Building a superpotential for a harmonic trap with a Gaussian plug in four dimensions, one function at a time

In the continuum in four dimensions, H = −½∇² + V(r) (ħ = 1, unit mass), with V(r) = r²/2 + 5e^(−2r²). Bound the lowest level E with ℓ = 0 and with ℓ = 2 by factorizing H. Errors are relative to the kinetic energy.

Bounds are rounded outwards (lower ones down, upper ones up). Errors come from the printed numbers, unless stated otherwise.

For ℓ = 0 and any φ(r), let A = d/dr − 3/(2r) + φ. On reduced radial functions H = ½A†A + L, where L = V + ½(φ′ + 3φ/r − φ²), so E ≥ inf L (Barta), as A†A ≥ 0. If the solution of Au = 0 has a finite norm and energy, it gives the upper bound ⟨L⟩. Maximizing inf L is a convex problem. Of 33 candidate terms, each step adds the one that does best and can be rounded and proved in interval arithmetic, with near ties going to the shorter formula. A few of the others, picked by rank, are compared with it, using unrounded and uncertified optima. The tables give each step's bounds, L at a few radii, and the time to round and prove the lower bound. Errors are measured from the middle of the node count's interval.

1. Alone, r leaves an error of 40%. Using r/√(25 + r²) instead would make it 1.1 times as large, and using r/(25 + r²) instead would make it 1.2 times as large. With φ = 0.9r, L = 1.8 + 0.095r² + 5e^(−2r²) ≥ 2.068, tightest at r ≈ 1.5. Here u = r^(3/2) exp(−0.45r²).
2. Adding r e^(−r²) removes 86% of the error. That gain would be 66% as large with r/(0.25 + r²), under 1% with e^(−r) and under 1% with a constant. With φ = 0.88r − 1.4r e^(−r²), L = 1.76 + 0.1128r² − 2.8e^(−r²) + 2.632r²e^(−r²) + 5e^(−2r²) − 0.98r²e^(−2r²) ≥ 2.349, tightest at r ≈ 1.1 and 1.9. Here u = r^(3/2) exp(−0.44r² − 0.7e^(−r²)).
3. Adding r/(0.25 + r²) removes 39% of the error. That gain would be 61% as large with r e^(−2r), under 1% with e^(−r) and under 1% with a constant. With φ = 0.967r − 0.97r e^(−r²) − 0.328r/(0.25 + r²), L = 1.934 + 0.0324555r² − 0.656/(0.25 + r²) + 0.317176r²/(0.25 + r²) + 0.274208r²/(0.25 + r²)² − 1.94e^(−r²) + 1.90799r²e^(−r²) − 0.31816r²e^(−r²)/(0.25 + r²) + 5e^(−2r²) − 0.47045r²e^(−2r²) ≥ 2.367, tightest at r ≈ 0, 1.1 and 2.1.
4. Adding e^(−0.5r) removes 45% of the error. That gain would be 93% as large with 1/(1 + r). With φ = r − 0.7r e^(−r²) − 1.3r/(0.25 + r²) + 1.02e^(−0.5r), φ′ = 1 + 0.7(2r² − 1)e^(−r²) + 5.2(1 + 2r)(2r − 1)/(1 + 4r²)² − 0.51e^(−0.5r) and L ≥ 2.38, tightest at r ≈ 1.2 and 2.1.

A validated node count gives 2.395713 < E < 2.395714, with a kinetic energy near 0.815.
step | lower | error | upper | error | L(0.5) | L(1) | L(1.5) | L(2) | L(3) | time
1 | 2.068 | 40% | 2.493 | 12% | 4.856 | 2.572 | 2.069 | 2.182 | 2.655 | 3 ms
2 | 2.349 | 5.7% | 2.3979 | 0.27% | 3.004 | 2.355 | 2.374 | 2.353 | 2.778 | 20 ms
3 | 2.367 | 3.5% | 2.39629 | 0.071% | 2.761 | 2.378 | 2.390 | 2.369 | 2.494 | 40 ms
4 | 2.38 | 1.9% | 2.39587 | 0.019% | 2.449 | 2.393 | 2.393 | 2.381 | 2.477 | 60 ms

Refitting without one term multiplies the final unrounded error by 22 (r), 6.0 (r e^(−r²)), 3.2 (r/(0.25 + r²)) and 2.0 (e^(−0.5r)). At step 4 the dual optimum (uncertified), the lowest-energy distribution that these terms can't rule out, puts probabilities 0.029, 0.487 and 0.484 at r ≈ 0.399, 1.16 and 2.00. Its ⟨r⟩ ≈ 1.54 and ⟨V⟩ ≈ 1.57 compare with the true 1.54 and 1.58.

For ℓ = 2, L = V + ½(φ′ + 7φ/r − φ²).

1. Alone, r leaves an error of 2.8%. Using r/√(25 + r²) instead would make it 2.3 times as large, and using r/(25 + r²) instead would make it 3.5 times as large. With φ = r, L = 4 + 5e^(−2r²) ≥ 4, tightest at r = ∞. Here u = r^(7/2) exp(−0.5r²).
2. Adding r e^(−r²) removes 76% of the error. That gain would be 72% as large with r e^(−2r). With φ = 0.982r − 0.62r e^(−r²), L = 3.928 + 0.017838r² − 2.48e^(−r²) + 1.22884r²e^(−r²) + 5e^(−2r²) − 0.1922r²e^(−2r²) ≥ 4.042, tightest at r ≈ 1.3 and 2.2. Here u = r^(7/2) exp(−0.491r² − 0.31e^(−r²)).
3. Adding r/(0.25 + r²) removes 15% of the error. That gain would be 92% as large with r e^(−0.5r). With φ = r − 0.44r e^(−r²) − 0.077r/(0.25 + r²), L = 4 − 0.308/(0.25 + r²) + 0.077r²/(0.25 + r²) + 0.0740355r²/(0.25 + r²)² − 1.76e^(−r²) + 0.88r²e^(−r²) − 0.03388r²e^(−r²)/(0.25 + r²) + 5e^(−2r²) − 0.0968r²e^(−2r²) ≥ 4.044, tightest at r ≈ 1.4 and 2.4.

A validated node count gives 4.054946 < E < 4.054947, with a kinetic energy near 1.93.
step | lower | error | upper | error | L(0.9) | L(1.5) | L(2) | L(2.5) | L(3) | time
1 | 4 | 2.8% | 4.0618 | 0.36% | 4.989 | 4.056 | 4.002 | 4.000 | 4.000 | 3 ms
2 | 4.042 | 0.67% | 4.05513 | 0.0095% | 4.241 | 4.049 | 4.045 | 4.050 | 4.090 | 20 ms
3 | 4.044 | 0.57% | 4.05524 | 0.015% | 4.318 | 4.046 | 4.050 | 4.045 | 4.050 | 30 ms

At step 3 the dual optimum (uncertified), the lowest-energy distribution that these terms can't rule out, puts probabilities 0.4172 and 0.5828 at r ≈ 1.404 and 2.383. Its ⟨r⟩ ≈ 1.97 and ⟨V⟩ ≈ 2.11 compare with the true 1.98 and 2.12.

These factorizations alone put the excitation energy between 1.648 and 1.676.